Density-matrix bounds for boryldiazomethane (H₂BCHNN) as N1–N2–C bends, (6e, 6o)

The model geometry is planar Cs, with these bond lengths in Å: N1–N2 1.12; C–N2 1.32; B–C 1.51; C–H1 1.08; B–H2 1.20; B–H3 1.20. Angles: N1–N2–C 180°, N2–C–B 119°, H1–C–B 128°, H2–B–C 119°, H3–B–C 120°. Dihedral: N2–C–B–H2 180°. From there the angle N1–N2–C is set to θ = 90°, 105°, 120°, 135°, 150°, 165° and 180°, the two arms turning rigidly in the molecular plane, so that the dihedral B–C–N2–N1 is 180°. At each point H is the Coulomb Hamiltonian of 6 electrons in the 6 natural orbitals of a ¹A′ CASSCF/cc-pVDZ solution, with 11 inner orbitals (11 a′) kept full. This finite model is defined by its integrals in double precision, and its lower bounds say nothing about the continuum.

Orbitals at 165° (Cs labels; main atomic weights):
1 (a″): π(C–N2, B–C); C 2p 53%, N2 2p 36%
2 (a″): π(N1–N2); N1 2p 59%, N2 2p 22%
3 (a′): in-plane π(N1–N2); N2 2p 52%, N1 2p 44%
4 (a′): in-plane π*(N1–N2); N1 2p 54%, N2 2p 41%
5 (a″): π*(N1–N2, C–N2); N2 2p 42%, N1 2p 39%
6 (a″): π*(B–C); B 2p 58%, C 2p 15%, non-valence 26%

E(θ) is H's lowest singlet eigenvalue, in millihartree (mEh) from −173.135 hartree. The correlation energy will mean its depth below the restricted Hartree–Fock solution of H that is reached from Φ, the closed-shell determinant of these orbitals with most weight in that state. How do the lower bounds hold up along this path, and do MP2 or coupled cluster fall below them?

Energy bounds are rounded outwards (lower ones down, upper ones up), and MP2, CCSD and CCSD(T) energies towards E. The bounds' gaps, and the percentages that follow, come from the printed numbers.

⟨H⟩ is linear in the one- and two-electron density matrices (the moments), so its minimum under conditions that every state obeys is a lower bound, here certified in interval arithmetic. The minimizing moments are called the optimum. With annihilators a, occupations n = a†a and their total N, ⟨B†B⟩ ≥ 0 for any linear combination B of monomials aa (D), a†a† (Q) or a†a (G). For aaa (T1) or a†aa (T2), the three-electron terms cancel in ⟨B†B + BB†⟩ ≥ 0. The moments are spin-invariant, and obey the sum rules ⟨X(N − 6)⟩ = ⟨XS_z⟩ = 0 for X = 1 or a†a.

Full CI gives the trial state Ψ (¹A′), which is numerically exact, so the gaps below are the lower bounds' own slack.
θ | natural occupations | weight of Φ | correlation energy | E ≤
90° | 1.97 1.96 1.93 0.07 0.04 0.03 | 0.93 | 80.5 | 61.120
105° | 1.97 1.93 1.93 0.07 0.07 0.02 | 0.92 | 91.9 | 8.779
120° | 1.97 1.93 1.92 0.08 0.07 0.02 | 0.92 | 101 | −36.803
135° | 1.98 1.93 1.92 0.08 0.07 0.02 | 0.92 | 104 | −70.079
150° | 1.98 1.94 1.92 0.08 0.07 0.02 | 0.92 | 104 | −91.566
165° | 1.98 1.94 1.93 0.07 0.07 0.02 | 0.92 | 102 | −103.332
180° | 1.98 1.94 1.93 0.07 0.07 0.02 | 0.93 | 102 | −107.232

Lower bounds, with each gap as a share of the correlation energy:
θ | DQ | DQG | DQG+T1 | DQG+T1+T2
90° | −156 (270%) | 53.74 (9.2%) | 59.11 (2.5%) | 60.621 (0.62%)
105° | −246 (277%) | −0.07 (9.6%) | 6.07 (2.9%) | 8.104 (0.73%)
120° | −311 (271%) | −45.60 (8.7%) | −39.75 (2.9%) | −37.593 (0.78%)
135° | −355 (274%) | −78.22 (7.8%) | −72.98 (2.8%) | −70.919 (0.81%)
150° | −383 (280%) | −99.11 (7.3%) | −94.36 (2.7%) | −92.422 (0.82%)
165° | −401 (292%) | −110.51 (7.0%) | −106.05 (2.7%) | −104.184 (0.84%)
180° | −412 (299%) | −114.32 (6.9%) | −109.93 (2.6%) | −108.081 (0.83%)
mean seconds | 0.06 | 0.1 | 0.2 | 0.8

Next is the DQG optimum, uncertified. An eigenvalue is the least value of a condition's mean square over B with coefficients of norm 1 (– if above −10⁻⁵).
θ | DQG gap | largest difference from Ψ's occupations | T1 eigenvalue | T2 eigenvalue | gap closed by T1
90° | 7.38 | 0.013 | −0.0098 | −0.014 | 73%
105° | 8.849 | 0.015 | −0.012 | −0.023 | 69%
120° | 8.797 | 0.016 | −0.012 | −0.024 | 66%
135° | 8.141 | 0.015 | −0.011 | −0.021 | 64%
150° | 7.544 | 0.013 | −0.011 | −0.019 | 63%
165° | 7.178 | 0.012 | −0.011 | −0.018 | 62%
180° | 7.088 | 0.011 | −0.011 | −0.017 | 62%

At 90°, Ψ has the leading weights |222000⟩ 0.933, |211110⟩ 0.018, |220200⟩ 0.017 (digits are occupations of that point's natural orbitals, in order). The DQG optimum violates T1, for example on orbitals 1 [π(C–N2, B–C)], 3 [π(N1–N2)], 4 [π*(N1–N2)] and 6 [π*(B–C)]. Take B₁ = a₆↓a₆↑a₄↑ and B₂ = a₄↑a₃↑a₁↓ (braces are anticommutators).
rounded mean of | Ψ | DQG
{B₁†, B₁} = n₄↑n₆↑n₆↓ + (1−n₄↑)(1−n₆↑)(1−n₆↓) = 1 − n₄↑ − n₆↑ − n₆↓ + n₄↑n₆↑ + n₄↑n₆↓ + n₆↑n₆↓ | 0.953 | 0.959
{B₂†, B₂} = n₁↓n₃↑n₄↑ + (1−n₁↓)(1−n₃↑)(1−n₄↑) | 0.005 | 0.000
{B₁†, B₂} = [n₄↑ + (1−n₄↑)]a†₆↑a†₆↓a₃↑a₁↓ = a†₆↑a†₆↓a₃↑a₁↓ | −0.053 | −0.064
In the last column B₂ has a mean square of about zero, which by Cauchy–Schwarz leaves no room for such a cross term. For B = B₁ + 10B₂, ⟨B†B + BB†⟩ = 0.959 + 100×0.000 − 20×0.064 = −0.321, against 0.393 in Ψ. Alone, this 2×2 block, the better of two tried, gives E ≥ 53.87, closing 1.8% of the gap.

At 105°, where the DQG gap is largest in mEh, Ψ has the leading weights |222000⟩ 0.922, |211110⟩ 0.019, |220020⟩ 0.019. The DQG optimum violates T2, for example on orbitals 2 [π(N1–N2)], 3 [in-plane π(N1–N2)] and 4 [π*(N1–N2, C–N2)]. Take B₁ = a†₃↓a₃↑a₂↑ and B₂ = a†₄↓a₄↑a₂↑.
rounded mean of | Ψ | DQG
{B₁†, B₁} = n₂↑n₃↑(1−n₃↓) + (1−n₂↑)(1−n₃↑)n₃↓ = n₃↓ + n₂↑n₃↑ − n₂↑n₃↓ − n₃↑n₃↓ | 0.007 | 0.000
{B₂†, B₂} = n₂↑n₄↑(1−n₄↓) + (1−n₂↑)(1−n₄↑)n₄↓ | 0.004 | −0.002
{B₁†, B₂} = [n₂↑ + (1−n₂↑)]a†₃↑a†₄↓a₄↑a₃↓ = a†₃↑a†₄↓a₄↑a₃↓ | 0.003 | 0.005
The last column's −0.002 for B₂ is already impossible, and the cross term makes it worse. For B = B₁ − B₂, ⟨B†B + BB†⟩ = 0.000 − 0.002 − 2×0.005 = −0.012, against 0.005 in Ψ. Alone, this 2×2 block gives E ≥ 0.22, closing 3.3% of the gap.

That optimum also violates T1, for example on orbitals 2 [π(N1–N2)], 3 [in-plane π(N1–N2)] and 5 [in-plane π*(N1–N2)]. Take B₁ = a₅↑a₃↑a₂↓ and B₂ = a₅↓a₃↑a₂↑.
rounded mean of | Ψ | DQG
{B₁†, B₁} = n₂↓n₃↑n₅↑ + (1−n₂↓)(1−n₃↑)(1−n₅↑) = 1 − n₂↓ − n₃↑ − n₅↑ + n₂↓n₃↑ + n₂↓n₅↑ + n₃↑n₅↑ | 0.002 | 0.002
{B₂†, B₂} = n₂↑n₃↑n₅↓ + (1−n₂↑)(1−n₃↑)(1−n₅↓) | 0.007 | 0.001
{B₁†, B₂} = [n₃↑ + (1−n₃↑)]a†₂↓a†₅↑a₅↓a₂↑ = a†₂↓a†₅↑a₅↓a₂↑ | 0.003 | 0.006
In the last column the cross term's size exceeds the Cauchy–Schwarz limit √(0.002×0.001) = 0.001. For B = B₁ − B₂, ⟨B†B + BB†⟩ = 0.002 + 0.001 − 2×0.006 = −0.009, against 0.003 in Ψ. Alone, this 2×2 block gives E ≥ −0.02, closing 0.6% of the gap.

At 165°, Ψ has the leading weights |222000⟩ 0.924, |220200⟩ 0.021, |211110⟩ 0.020. The DQG optimum violates T2, for example on orbitals 2 [π(N1–N2)], 3 [in-plane π(N1–N2)] and 5 [π*(N1–N2, C–N2)]. Take B₁ = a†₃↓a₃↑a₂↑ and B₂ = a†₅↓a₅↑a₂↑.
rounded mean of | Ψ | DQG
{B₁†, B₁} = n₂↑n₃↑(1−n₃↓) + (1−n₂↑)(1−n₃↑)n₃↓ = n₃↓ + n₂↑n₃↑ − n₂↑n₃↓ − n₃↑n₃↓ | 0.0072 | 0.0054
{B₂†, B₂} = n₂↑n₅↑(1−n₅↓) + (1−n₂↑)(1−n₅↑)n₅↓ | 0.0029 | −0.0008
{B₁†, B₂} = [n₂↑ + (1−n₂↑)]a†₃↑a†₅↓a₅↑a₃↓ = a†₃↑a†₅↓a₅↑a₃↓ | 0.0032 | 0.0043
The last column's −0.0008 for B₂ is already impossible, and the cross term makes it worse. For B = B₁ − B₂, ⟨B†B + BB†⟩ = 0.0054 − 0.0008 − 2×0.0043 = −0.0040, against 0.0037 in Ψ. Alone, this 2×2 block gives E ≥ −110.37, closing 2.0% of the gap.

That optimum also violates T1, for example on orbitals 2 [π(N1–N2)], 3 [in-plane π(N1–N2)] and 4 [in-plane π*(N1–N2)]. Take B₁ = a₄↓a₃↑a₂↑ and B₂ = a₄↑a₃↑a₂↓.
rounded mean of | Ψ | DQG
{B₁†, B₁} = n₂↑n₃↑n₄↓ + (1−n₂↑)(1−n₃↑)(1−n₄↓) = 1 − n₂↑ − n₃↑ − n₄↓ + n₂↑n₃↑ + n₂↑n₄↓ + n₃↑n₄↓ | 0.0072 | 0.0046
{B₂†, B₂} = n₂↓n₃↑n₄↑ + (1−n₂↓)(1−n₃↑)(1−n₄↑) | 0.0015 | 0.0004
{B₁†, B₂} = [n₃↑ + (1−n₃↑)]a†₂↑a†₄↓a₄↑a₂↓ = a†₂↑a†₄↓a₄↑a₂↓ | 0.0029 | 0.0047
In the last column the cross term's size exceeds the Cauchy–Schwarz limit √(0.0046×0.0004) = 0.0014. For B = B₁ − B₂, ⟨B†B + BB†⟩ = 0.0046 + 0.0004 − 2×0.0047 = −0.0044, against 0.0029 in Ψ. Alone, this 2×2 block gives E ≥ −110.47, closing 0.6% of the gap.

MP2, CCSD (iterated from the CISD amplitudes) and CCSD(T) are floating-point values for the same H, on the restricted Hartree–Fock solution that Φ relaxes to.
θ | HOMO–LUMO gap (hartree) | MP2 | CCSD | CCSD(T)
90° | 0.52 | 83.8 | 62.83 | 61.79
105° | 0.50 | 34.1 | 11.6 | 9.89
120° | 0.49 | −12.2 | −34.0 | −35.64
135° | 0.51 | −48.3 | −67.8 | −68.96
150° | 0.54 | −72.4 | −89.61 | −90.49
165° | 0.56 | −86.0 | −101.55 | −102.28
180° | 0.56 | −90.7 | −105.50 | −106.19
All the values shown lie above the upper bounds, and so above E.

One point's lower bound and another's upper bound enclose E(90°) − E(180°), which the trial energies put at 168.352.
conditions | at least | at most | width over that
DQG | 53.74 − (−107.232) = 160.972 | 61.120 − (−114.32) = 175.44 | 8.6%
DQG+T1 | 59.11 − (−107.232) = 166.342 | 61.120 − (−109.93) = 171.05 | 2.8%
DQG+T1+T2 | 60.621 − (−107.232) = 167.853 | 61.120 − (−108.081) = 169.201 | 0.80%
DQG+T1 proves that 180° is the lowest of these points in this orbital space, whereas DQG cannot rule out 165°.